Nucleation of superconductivity at a surface in a stepped magnetic field

The linearized Ginzburg–Landau operator H = −∂²/∂x² + (−i∂/∂y − A(x))² + V(x) acts in the continuum half-plane, with ∂ψ/∂x = 0 at x = 0. The field B = A′ is 0 for 0 < x < 0.5, 0 for 0.5 < x < 1 and 1 for x > 1, and A(0) = 0. V is −0.5 for 0 < x < 0.5, and otherwise 0. Enclose E, the bottom of the spectrum.

Bounds are rounded outwards (lower ones down, upper ones up), and the least values of G and the parabolas' minima are rounded down. Gaps come from the printed numbers.

Here A = 0, 0 and x − 1 in turn. For ψ = e^(iky)f(x), the potential for f is (A − k)² + V, with lowest level E(k).

From above, take f = 15 − 2x − x² on 0 < x < 3, and 0 elsewhere.
x | ∫f² | ∫f′² | ∫Af² | ∫A²f²
0 to 0.5 | 49913/480 | 19/6 | 0 | 0
0.5 to 1 | 40103/480 | 37/6 | 0 | 0
1 to 3 | 1696/15 | 224/3 | 928/15 | 5504/105
The best k is ⟨A⟩ ≈ 0.2058, with energy 0.2794 + 0.1744 − 0.0424 − 0.1730 (the last from V), so E ≤ 0.239.

At k = 0.1, for any continuous F, expanding ∫(f′ + Ff)² ≥ 0 bounds E(k) by the least of G = F′ − F² + (A − 0.1)² + V.
x | F | G | least
0 to 0.25 | 0.64x | 0.15 − 0.4096x² | 0.124
0.25 to 0.5 | −0.02 + 0.72x | 0.2296 + 0.0288x − 0.5184x² | 0.114
0.5 to 0.75 | 0.2 + 0.28x | 0.25 − 0.112x − 0.0784x² | 0.121
0.75 to 1 | 0.14 + 0.36x | 0.3504 − 0.1008x − 0.1296x² | 0.120
1 to 1.25 | 0.02 + 0.48x | 1.6896 − 2.2192x + 0.7696x² | 0.118
1.25 to 1.5 | −0.03 + 0.52x | 1.7291 − 2.1688x + 0.7296x² | 0.117
1.5 to 1.75 | −0.03 + 0.52x | 1.7291 − 2.1688x + 0.7296x² | 0.117
1.75 to 2 | 0.04 + 0.48x | 1.6884 − 2.2384x + 0.7696x² | 0.128
above 2 | −0.8 + 0.9x | 1.47 − 0.76x + 0.19x² | 0.710
The boundary term has the right sign, as F(0) = 0 ≥ 0, so E(0.1) ≥ 0.114, against an uncertified estimate of 0.176.

Outside −2.5 ≤ k ≤ 2.5, |A − k| ≥ 2.5 for 0 ≤ x ≤ 1. Any zero of A − k then has 2.5 magnetic lengths of uniform field on each side. Cut out with Neumann ends, that oscillator starts above 0.98|B|, and the potential is higher everywhere else, so E(k) ≥ 0.98. In between, E(k) − k² is a minimum of functions linear in k, so it's concave and lies above its chords. Fine step potentials bound E(k) at each node:
k | E(k) ≥ | parabola below E back to the last node (rounded) | its minimum
−2.5 | 6.749 | – | –
0.1 | 0.175 | k² − 0.1285k + 0.1778 | 0.173 at 0.06
0.3 | 0.195 | k² − 0.3000k + 0.1950 | 0.172 at 0.15
1 | 0.666 | k² − 0.6271k + 0.2931 | 0.194 at 0.31
2.5 | 0.999 | k² − 3.2780k + 2.9440 | 0.257 at 1.64
The weakest stretch, 0.1 to 0.3, gives E ≥ 0.172.

Finite elements at k = 0.141 give E ≤ 0.174120. Adding nodes where the bound is weakest, with each E(k) bounded to five places:
nodes | weakest k | lower | gap/max abs(B) | seconds
2 | 0.58 | −2.8 | 3.0 | 0.4
4 | 0.28 | 0.144 | 0.030 | 0.8
7 | 0.14 | 0.174094 | 2.6e-5 | 1
With 7 nodes, the parabolas stay above the unrounded upper bound outside [0.1, 0.15], so any minimizing k lies there.

At k = 0.141, ⟨x⟩ ≈ 0.75, ⟨(A − k)²⟩ ≈ 0.0936 and E″ ≈ 1.7, and the regions hold 0.4067, 0.2997 and 0.2936 of the state (uncertified). The band dips at least 0.825 below the bulk Landau level 1.